Temple's bound for Li₂H₄⁹⁺ as a piece of the simple cubic lattice

Nuclei 1–6, of charges 3, 1, 1, 1, 1, 3, are fixed at (0,1,1), (1,0,1), (1,1,1), (2,1,0), (2,1,1) and (3,1,1). An electron in ℝ³, at distances r₁, …, r₆ from them, has H = −½Δ − 3/r₁ − 1/r₂ − 1/r₃ − 1/r₄ − 1/r₅ − 3/r₆ in atomic units. We enclose its ground energy E from a trial function's mean ⟨H⟩ and variance σ².

Bounds are rounded outwards (lower ones down, upper ones up), and gaps come from the printed numbers. Each basis's ⟨H⟩ and Eckart's numerator are rounded up, and ρ and Eckart's denominator down.

The point group C₂ makes the sites within {1,6}, {2,4} and {3,5} equivalent. The distances, which the sums use unrounded, are
site | to 1 | to 2 | to 3 | to 4 | to 5 | to 6 | others' charge/distance, summed | ⟨H⟩ in its 1s orbital
1 | 0 | 1.41 | 1 | 2.24 | 2 | 3 | 3.65 | −8.14
2 | 1.41 | 0 | 1 | 1.73 | 1.41 | 2.24 | 5.75 | −5.47
3 | 1 | 1 | 0 | 1.41 | 1 | 2 | 7.21 | −6.17

The ground state has no node, so the group leaves it unchanged, and all trial functions below are invariant too. If ρ is at most the next level of that symmetry, then ⟨(H−E)(H−ρ)⟩ ≥ 0, so E ≥ ⟨H⟩ − σ²/(ρ − ⟨H⟩) once ⟨H⟩ < ρ. Birman–Schwinger with N Sturmian shells on each of the 6 sites and a bounded tail certifies these floors under the first three such levels:
N | lowest | second | third | time
2 | −14.3 | −8.95 | −7.97 | 20 ms
4 | −10.1 | −7.15 | −5.36 | 30 ms
6 | −8.97 | −6.89 | −5.14 | 80 ms
8 | −8.64 | −6.77 | −5.11 | 0.3 s
10 | −8.511 | −6.711 | −5.098 | 1.5 s
So take ρ = −6.72.

As a first trial function u, add up
e^(−0.6rᵢ²) + 10e^(−3rᵢ²) + 9e^(−20rᵢ²) for i = 1,6;
e^(−3rᵢ²) for i = 2,4;
e^(−0.6rᵢ²) + 3e^(−3rᵢ²) for i = 3,5.
With T = −½Δ and V = T − H, normalized u has ⟨T⟩ = 2.99, ⟨V⟩ = 11.23, ‖Tu‖² = 40.4, 2⟨Tu,Vu⟩ = 133.6 and ⟨V²⟩ = 174.9. So ⟨H⟩ is in [−8.25, −8.24] and σ² = ‖Hu‖² − ⟨H⟩² ≈ 40.4 − 133.6 + 174.9 − 67.9, from unrounded integrals, is at most 13.8, which gives E ≥ −8.25 − 13.8/1.52 ≥ −17.4.

Now give each site Gaussians with exponents 0.15×2.5ʲ, j = 0–31 for s, 1–10 for p, 1–6 for d and 2–4 for f, and keep their combinations of that symmetry; the interval integrals take 9.3 s. Temple uses the Ritz vector, and Lehmann's bound is Temple's maximized over the basis, which grows in j or in angular momentum, whichever gives the smaller σ². The split is the percentage of σ² within 0.05 of a site, from 0.05 to 0.5, and beyond 0.5 (uncertified).
basis | size | ⟨H⟩ | σ² ≤ | split | Temple | Lehmann | its gap/(−E)
s, j≤3 | 12 | −7.911 | 12.7 | 39/53/8 | −18.58 | −11.50 | 43%
sp, j≤3 | 39 | −7.964 | 12.7 | 41/52/7 | −18.18 | −11.00 | 36%
sp, j≤6 | 75 | −8.359 | 13.4 | 88/12/<1 | −16.54 | −9.48 | 13%
sp, j≤10 | 123 | −8.375 | 2.84 | 99/1/<1 | −10.10 | −8.74 | 4.4%
sp, j≤15 | 138 | −8.375 | 0.315 | 94/3/3 | −8.57 | −8.50 | 1.5%
sp, j≤20 | 153 | −8.3754 | 0.0487 | 63/20/17 | −8.405 | −8.403 | 0.33%
sp, j≤25 | 168 | −8.3754 | 0.0216 | 16/44/40 | −8.389 | −8.388 | 0.15%
spd, j≤25 | 258 | −8.37626 | 0.00407 | 76/12/12 | −8.3788 | −8.3786 | 0.028%
spd, j≤31 | 276 | −8.376262 | 0.00121 | 20/39/41 | −8.37700 | −8.37688 | 0.0074%
spdf, j≤31 | 339 | −8.376283 | 0.000413 | 53/18/29 | −8.37654 | −8.37651 | 0.0027%
In the last row Temple's bound is 0.000413/1.66 ≈ 0.00025 under ⟨H⟩, and beats the Sturmian floor −8.511.

Raising the top exponent from 1431 to 139698 divides σ² by 9.0 and lifts Temple's bound by 1.5, while the unrounded ⟨H⟩ moves by 8×10⁻⁵. A missing cusp costs variance in proportion to (charge × ψ)² at the site. The best ψ has |ψ| = 1.9 at {1,6}, |ψ| = 0.14 at {2,4} and |ψ| = 0.40 at {3,5}, which, counting every site, predicts shares of 99%, <1% and <1%; within 0.05 of the sites, the row sp, j≤10 has 99%, <1% and 1%. In the row sp, j≤6, Lehmann's vector cuts Temple's error, measured from −8.376283, 7.4-fold although only 36% of it is the wanted state; 64% is the last row's second Ritz state, at −6.64.

Leaving out some of the 339 functions moves the two unrounded bounds as follows:
left out | ⟨H⟩ rises by | Lehmann falls by
j>10 | 7.5×10⁻⁵ | 0.33
exponents up to 0.375 | 1.2×10⁻⁵ | 6.0×10⁻⁵
p | 0.0027 | 0.033
d | 0.00062 | 0.0072
f | 2.1×10⁻⁵ | 0.00037
those on {1,6} | 0.47 | 0.37
those on {2,4} | 0.00096 | 0.0072
those on {3,5} | 0.0080 | 0.029

The second level's floor from N = 2, −8.95, is under E itself and can't serve as ρ. With ρ = −7.15 from N = 4, Temple's last gap would be 0.00034 in place of 0.00025. Ignoring symmetry, ρ couldn't exceed the first excited level, about −8.267 (uncertified), which would widen the gap at least 15-fold. Lehmann's method with two levels under ρ = −5.1 gives E ≥ −8.37640. Its floor for the second level of this symmetry, with the second Ritz value, puts that level in [−6.64323, −6.64311], which is [1.73305, 1.73329] above E. By Eckart's inequality, at most (⟨H⟩ − E)/(ρ − E) ≤ 0.00012/1.65 ≤ 7.3×10⁻⁵ of the last Ritz vector's squared norm lies outside the true state. Altogether −8.3764 ≤ E ≤ −8.376283.